Quantum bond vibrations in a C₁₇H₁₅⁺ skeleton with one six-membered ring and one seven-membered ring

In a Su–Schrieffer–Heeger model without Coulomb terms, 16 π electrons in all, each of spin ½, move on 17 carbon atoms, bonded along 1–2–3–4–5–6–7–8–9–10–11–5, 8–12–13–14–15–16–17–12. The one-electron matrix h has −t on each of the 18 bonds, and each t is the coordinate of its own untruncated oscillator, with the potential (t − 1)²/κ and the quantum ω. In units of an unstrained bond's hopping, κ = 0.4 and ω = 0.1. Enclose the ground energy E, counted from the free oscillators' zero-point energy.

Bounds are rounded outwards (lower ones down, upper ones up), and both terms of a bond's energy are rounded so as to lower it. The tables' gaps come from the printed numbers.

At t = 1, det(x + h) = (x − 1)(x + 1)(x¹⁵ − 17x¹³ + 114x¹¹ − 385x⁹ − 2x⁸ + 693x⁷ + 16x⁶ − 646x⁵ − 40x⁴ + 277x³ + 34x² − 39x − 8). The occupied Hückel levels are −2.294, −2.041, −1.701, −1.426, −1.264, −1.000, −0.910, −0.547, which give −22.366. A Lewis structure that doubles 2–3, 4–5, 6–7, 8–9, 10–11, 12–17, 13–14, 15–16, at t = 1.4, gives E ≤ −8·2.4 = −19.2.

At any geometry the electrons' energy is at least −tr|X| − μ, with X = h − μ, and tr|X| ≤ tr(A + XA⁻¹X)/2 for every matrix A > 0. That is quadratic in the t's, so H lies above a set of softened harmonic oscillators. For μ = 0 and a diagonal A, each atom adds −A/2. A bond gains −ct², with c the mean of 1/A on its two atoms, and its ground energy is −c/(1 − κc) + (ω/2)(√(1 − κc) − 1).
A = 1.9, as in McClelland's bound, gives E ≥ −17·0.95 − 18(0.6667 + 0.0056) = −28.2514. Better, take A = 1.4 on the one atom with one bond, 1.8 on the 13 atoms with two bonds and 2.2 on the three atoms with three bonds:
one bond of type 1–2: c = 40/63, 1 − κc = 47/63, energy −0.8511 − 0.0069
nine bonds of type 2–2: c = 5/9, 1 − κc = 7/9, energy −0.7143 − 0.006
seven bonds of type 2–3: c = 50/99, 1 − κc = 79/99, energy −0.633 − 0.0054
one bond of type 3–3: c = 5/11, 1 − κc = 9/11, energy −0.5556 − 0.0048
So E ≥ −(1·1.4 + 13·1.8 + 3·2.2)/2 − 1·0.858 − 9·0.7203 − 7·0.6384 − 1·0.5604 = −28.0699.

From above, relaxing the bonds to t = 1 + κp, with p the bond order, moves the levels to −2.83, −2.54, −2.14, −1.77, −1.59, −1.27, −1.16, −0.76, at an elastic cost of 2.885. From the unrounded levels, that determinant gives E ≤ −25.239, and mixing in states with one phonon and one electron–hole pair gives E ≤ −25.276 (20 ms). The unrounded levels' HOMO–LUMO gap goes from 0.799 to 1.107. The tables give upper minus lower bound relative to the upper bound's gain over Hückel, here 2.910. The choice A = |X|, with μ at the Fermi level, makes the inequality exact at one geometry. At the relaxed one its diagonal is 1.23, 1.73, 1.61, 1.59, 1.94, 1.60, 1.62, 1.91, 1.59, 1.66, 1.58, 1.96, 1.64, 1.70, 1.67, 1.70, 1.64. The first two rows are worked above, and each later bound is a separate certificate with a full matrix A.
A | E ≥ | gap
a number | −28.2514 | 102%
by number of bonds | −28.0699 | 96%
|X| with every t ≈ 1.25 | −25.444 | 5.8%
|X| at the relaxed geometry | −25.393 | 4.0%
optimized (50 ms) | −25.391 | 4.0%

At the relaxed geometry the comparison potential touches the true one and is convex, so for classical nuclei that geometry is the global minimum (to 10⁻⁶ in energy). The optimized A leaves frequencies of 0.74 to 0.90 times ω. Against the determinant it loses 0.152, 0.83% of that in the potential's minimum and 99.17% in zero-point energy, while the phonon admixture gains 0.037. Uncertified:
bonds | Hückel p | relaxed t | mean t in the lower bound
1–2 | 0.87 | 1.36 | 1.36
2–3 | 0.49 | 1.17 | 1.18
3–4 | 0.78 | 1.33 | 1.32
4–5 | 0.47 | 1.17 | 1.18
5–6 | 0.55 | 1.22 | 1.22
5–11, 7–8 | 0.57 | 1.23 | 1.23
6–7 | 0.69 | 1.28 | 1.28
8–9 | 0.60 | 1.24 | 1.24
8–12 | 0.39 | 1.15 | 1.15
9–10 | 0.64 | 1.26 | 1.25
10–11, 14–15, 15–16 | 0.66 | 1.26 | 1.26
12–13, 12–17 | 0.61 | 1.25 | 1.24
13–14, 16–17 | 0.68 | 1.27 | 1.27

one change | range of relaxed t | E ≥, relaxed A | E ≥, optimized A | E ≤ | gap
ω = 0.03 | as above | −25.286 | −25.286 | −25.251 | 1.2%
ω = 0.3 | as above | −25.698 | −25.686 | −25.339 | 12%
ω = 0.5 | as above | −26.003 | −25.973 | −25.393 | 19%
ω = 1 | as above | −26.767 | −26.660 | −25.499 | 37%
κ = 0.1 | 1.04 to 1.09 | −23.125 | −23.125 | −23.093 | 4.4%
κ = 0.2 | 1.08 to 1.18 | −23.883 | −23.882 | −23.820 | 4.3%
κ = 0.3 | 1.11 to 1.27 | −24.638 | −24.637 | −24.548 | 4.1%
κ = 1.2 | 1.39 to 2.13 | −31.417 | −31.411 | −31.128 | 3.2%
κ = 1.5 | 1.47 to 2.42 | −33.681 | −33.671 | −33.336 | 3.1%